Ising model on the checkerboard lattice, with J₁, J₂, J₄, J₅ and h

The infinite checkerboard lattice consists of the integer points (x, y) with x + y odd, with metric R² = x² + y². Only symmetries that also keep the grid of points with x and y both even count. Each site has a spin σ = ±1, and H = Σ J σᵢσⱼ − Σ h σᵢ, counting each pair once, with couplings labelled by symmetry class.

class | R² | example | pairs per site
1 | 2 | (1,0) to (0,1) | 2
2 | 4 | (−1,0) to (1,0) | 1
4 | 10 | (3,0) to (0,1) | 4
5 | 16 | (−3,0) to (1,0) | 1

Bound the ground-state energy per site, E₀, for (J₁, J₂, J₄, J₅, h) = (4, 2, −1, 1, 12), (−3, 1, 1, −1, 1), (3, −2, 1, 2, 20) and (6, 3, 2, 4, 35).

With spatial averages M = ⟨σ⟩ and C = ⟨σᵢσⱼ⟩, the energy per site is E = 2J₁C₁ + J₂C₂ + 4J₄C₄ + J₅C₅ − hM. An inequality that holds in every state of a small cluster can be averaged over all the cluster's symmetry images. That makes it a linear constraint on these moments in any configuration, periodic or not. Below, a, b, c, … are the values on a cluster's sites, in order, and brackets give the classes of their pairs. Each step adds a constraint that the last optimum violates, and minimizes E again. The steps were picked from a wider search, with the final certificate known.

For (4, 2, −1, 1, 12), E = −12M + 8C₁ + 2C₂ − 4C₄ + C₅. Term by term, E ≥ −27 at the moments (M, C₁, C₂, C₄, C₅) = (1, −1, −1, 1, −1).
On the pair a (1,0), b (0,1) [in class 1], L₁ = ⟨(1−a)(1−b)⟩ = 1 − 2M + C₁ ≥ 0. It was −2 at the last optimum; now linear programming gives E ≥ −15 at (0, −1, −1, 1, −1).
On the triangle a (0,−1), b (3,0), c (0,1) [ac in class 2; ab, bc in 4], ⟨(a−b+c)²⟩ = 3 + 2C₂ − 4C₄ ≥ 1, as the sum is odd, so L₂ = 1 + C₂ − 2C₄ ≥ 0. It was −2; now E ≥ −11 at (0, −1, −1, 0, −1).
On (−1,0), (1,0), (0,1) [ac, bc in 1; ab in 2], (a+b+c)² ≥ 1 gives L₃ = 1 + 2C₁ + C₂ ≥ 0. It was −2, but (0, −1, 1, 1, −1) still reaches −11.
On (1,0), (3,0), (0,1) [ac in 1; ab in 2; bc in 4], (a−b+c)² ≥ 1 gives L₄ = 1 + C₁ − C₂ − C₄ ≥ 0. It was −2; now E ≥ −10 at (1/4, −1/2, 0, 1/2, −1).
On (−3,0), (1,0) [in class 5], L₅ = ⟨(1−a)(1−b)⟩ = 1 − 2M + C₅ ≥ 0. It was −1/2; now E ≥ −19/2 at (1/4, −1/2, 0, 1/2, −1/2).
On the square a (0,−1), b (−1,0), c (1,0), d (0,1) [ab, ac, bd, cd in 1; ad, bc in 2], ⟨(a+b+c+d−1)²⟩ = 5 − 8M + 8C₁ + 4C₂ ≥ 1, so L₆ = 1 − 2M + 2C₁ + C₂ ≥ 0. It was −1/2; now E ≥ −43/5 at (2/5, −1/5, 1/5, 3/5, −1/5).
On a (0,−1), b (1,0), c (3,0), d (0,1) [ab, bd in 1; ad, bc in 2; ac, cd in 4], ⟨(a+b−c+d−1)²⟩ = 5 − 4M + 4C₁ − 4C₄ ≥ 1, so L₇ = 1 − M + C₁ − C₄ ≥ 0. It was −1/5; now E ≥ −8 at (1/2, 0, 0, 1/2, 0).
The certificate is E + 8 = 2L₁ + (1/2)L₂ + L₅ + (3/2)L₆ + 3L₇, in which no term is negative. From above, a search of periodic cells suggests σ = −1 only where 3x + y ≡ 1 mod 8 (8-site cell). Per cell 8 of 16, 4 of 8, 8 of 32 and 4 of 8 pairs are antiparallel, which matches the optimum, so E₀ = −8.
Relative to the ordering energy (a uniformly random configuration’s energy minus this one’s), 8, the gap went 238%, 88%, 38%, 38%, 25%, 19%, 7.5%, 0, and dropping one constraint reopens it to 13% (L₁), 13% (L₂), 13% (L₅), 13% (L₆) or 7.5% (L₇). For general couplings the multipliers are h − 2J₁ − 2J₅ on L₁, (2J₂ + h − 4J₁ − 4J₄ − 2J₅)/4 on L₂, J₅ on L₅, (4J₁ + 2J₂ + 4J₄ + 2J₅ − h)/4 on L₆ and (4J₁ − 2J₂ − 4J₄ + 2J₅ − h)/2 on L₇. Varying h alone, the proof holds for 10 ≤ h ≤ 18. Below 10 the structure is beaten by σ = −1 only where 3x + y ≡ 1, 3 mod 8 (8-site cell), with moments (0, −1/2, 0, 1/2, −1). Above 18 it is beaten by σ = +1 everywhere, with moments (1, 1, 1, 1, 1).

For (−3, 1, 1, −1, 1), E = −M − 6C₁ + C₂ + 4C₄ − C₅. With L₁ to L₇, E ≥ −13 at (1, 1, −1, −1, 1).
On (3,0), (0,1) [in class 4], L₈ = ⟨(1−a)(1−b)⟩ = 1 − 2M + C₄ ≥ 0. It was −2; now E ≥ −12 at (0, 1, −1, −1, 1).
On the sites of L₃, (a+b−c)² ≥ 1 gives L₉ = 1 − 2C₁ + C₂ ≥ 0. It was −2; now E ≥ −10 at (0, 1, 1, −1, 1).
On the sites of L₄, (b+c−a)² ≥ 1 gives L₁₀ = 1 − C₁ − C₂ + C₄ ≥ 0. It was −2; now E ≥ −22/3 at (0, 1/3, −1/3, −1, 1).
On (−3,0), (1,0), (0,1) [bc in 1; ac in 4; ab in 5], (a−b+c)² ≥ 1 gives L₁₁ = 1 − C₁ + C₄ − C₅ ≥ 0. It was −4/3; now E ≥ −6 at (0, 1/3, −1/3, −1, −1/3).
On the sites of L₂, (a+b+c)² ≥ 1 gives L₁₂ = 1 + C₂ + 2C₄ ≥ 0. It was −4/3; now E ≥ −21/4 at (1/4, 1/2, 0, −1/2, 0).
On the sites of L₇, ⟨(a−b+c+d−1)²⟩ = 5 − 4M − 4C₁ + 4C₄ ≥ 1, so L₁₃ = 1 − M − C₁ + C₄ ≥ 0. It was −1/4; now E ≥ −5 at (0, 1/2, 0, −1/2, 0).
On a (0,−1), b (−1,0), c (1,0), d (3,0), e (0,1) [ab, ac, be, ce in 1; ae, bc, cd in 2; ad, de in 4; bd in 5], ⟨(a−b−c+d+e)²⟩ = 5 − 8C₁ + 2C₂ + 4C₄ − 2C₅ ≥ 1, so L₁₄ = 2 − 4C₁ + C₂ + 2C₄ − C₅ ≥ 0. It was −1; now E ≥ −4 at (0, 1/2, 0, −1/2, −1).
The certificate is E + 4 = (1/4)L₅ + (1/2)L₁₀ + (1/4)L₁₂ + (1/2)L₁₃ + (5/4)L₁₄. Take σ = −1 only where x − y ≡ 1, 3 mod 8 (8-site cell). Per cell 4 of 16, 4 of 8, 24 of 32 and 8 of 8 pairs are antiparallel, which matches the optimum, so E₀ = −4.
Relative to the ordering energy, 4, the gap went 225%, 200%, 150%, 83%, 50%, 31%, 25%, 0, and dropping one constraint reopens it to 13% (L₁₀), 5.0% (L₁₂), 1.9% (L₁₃) or 25% (L₁₄). Dropping just L₅ costs nothing. The simpler choice of σ = −1 only where x − y ≡ 0 mod 3 (6-site cell) has moments (1/3, 1/3, −1/3, −1/3, −1/3), so the certificate's nonzero term is L₁₀ = 2/3, and it lies (1/2)·(2/3) = 1/3 above the lower bound.

For (3, −2, 1, 2, 20), E = −20M + 6C₁ − 2C₂ + 4C₄ + 2C₅. With L₁ to L₁₄, E ≥ −14 at (0, −1, 1, −1, −1).
On (−1,0), (1,0), (3,0) [ab, bc in 2; ac in 5], (a−b+c)² ≥ 1 gives L₁₅ = 1 − 2C₂ + C₅ ≥ 0. It was −2; now E ≥ −34/3 at (1/3, −1/3, 1/3, −1/3, −1/3).
On a (0,−1), b (−3,0), c (1,0), d (0,1) [ac, cd in 1; ad in 2; ab, bd in 4; bc in 5], ⟨(a+b+c+d−1)²⟩ = 5 − 8M + 4C₁ + 2C₂ + 4C₄ + 2C₅ ≥ 1, so L₁₆ = 2 − 4M + 2C₁ + C₂ + 2C₄ + C₅ ≥ 0. It was −2/3; now E ≥ −78/7 at (3/7, −1/7, 3/7, −1/7, −1/7).
On a (−2,−1), b (0,−1), c (−3,0), d (1,0), e (1,2), f (0,3), add these lines, whose means follow the arrows:
  −(a + e) − 2(b + c + d + f) → −10M
  ac + bd + ef → 3C₁
  ad + bc + be + df → 4C₄
  bf + cd → 2C₅
  cf − ae → 0, in a further class 6, with R² = 18
Over 2⁶ states the least sum is −5, so L₁₇ = 5 − 10M + 3C₁ + 4C₄ + 2C₅ ≥ 0. It was −4/7; now E ≥ −11 at (1/2, 0, 1/2, 0, 0).
The certificate is E + 11 = (21/4)L₁ + (1/2)L₅ + 3L₈ + L₁₅ + (1/4)L₁₇. Take σ = −1 only where y ≡ 1, 3 mod 8 (8-site cell). Per cell 8 of 16, 2 of 8, 16 of 32 and 4 of 8 pairs are antiparallel, which matches the optimum, so E₀ = −11.
Relative to the ordering energy, 11, the gap went 27%, 3.0%, 1.3%, 0, and dropping one constraint reopens it to 17% (L₁), 5.5% (L₅), 9.1% (L₈), 9.1% (L₁₅) or 1.3% (L₁₇). As M = 1/2 − (3/8)L₁ − (1/4)L₅ − (1/2)L₈ + (1/8)L₁₇, any configuration within ε of E₀ has 1/2 − (1/2)ε ≤ M ≤ 1/2 + (1/2)ε.

For (6, 3, 2, 4, 35), E = −35M + 12C₁ + 3C₂ + 8C₄ + 4C₅. With L₁ to L₁₇, E ≥ −35/2 at (1/2, 0, 0, 0, 0).
On the sites of L₁₄, ⟨(a+b+c+d+e−2)²⟩ = 9 − 20M + 8C₁ + 6C₂ + 4C₄ + 2C₅ ≥ 1, so L₁₈ = 4 − 10M + 4C₁ + 3C₂ + 2C₄ + C₅ ≥ 0. It was −1; now E ≥ −33/2 at (1/2, 0, 1/3, 0, 0).
On a (0,−1), b (2,−1), c (−1,0), d (1,0), e (3,0), f (0,1), g (−1,2), k (0,3), add:
  −2(b + g) − 4(a + c + d + e + f + k) → −28M
  ac + ad + bd + be + cf + df + fg + gk → 8C₁
  af + cd + de + fk → 4C₂
  ae + ag + bc + ck + dk + ef → 6C₄
  ak + ce → 2C₅
  ek − bg → 0, in class 6
Over 2⁸ states the least sum is −12, so L₁₉ = 6 − 14M + 4C₁ + 2C₂ + 3C₄ + C₅ ≥ 0. It was −1/3; now E ≥ −65/4 at (5/12, −1/6, 1/3, 0, −1/6).
The certificate is E + 65/4 = (55/16)L₁ + (3/8)L₅ + (19/16)L₁₇ + (1/2)L₁₈ + (3/4)L₁₉. Take σ = −1 only where 4x + 3y ≡ 0, 3, 5, 11, 13, 19, 21 mod 24 (24-site cell). Per cell 28 of 48, 8 of 24, 48 of 96 and 14 of 24 pairs are antiparallel, which matches the optimum, so E₀ = −65/4.
Relative to the ordering energy, 65/4, the gap went 7.7%, 1.5%, 0, and dropping one constraint reopens it to 2.8% (L₁), 0.51% (L₅), 2.3% (L₁₇), 0.77% (L₁₈) or 1.5% (L₁₉). As C₄ = −(3/4)L₁ − (1/2)L₅ + (1/4)L₁₇, any configuration within ε of E₀ has −(4/3)ε ≤ C₄ ≤ (4/19)ε.

The searches whose results were kept took 0.9 s.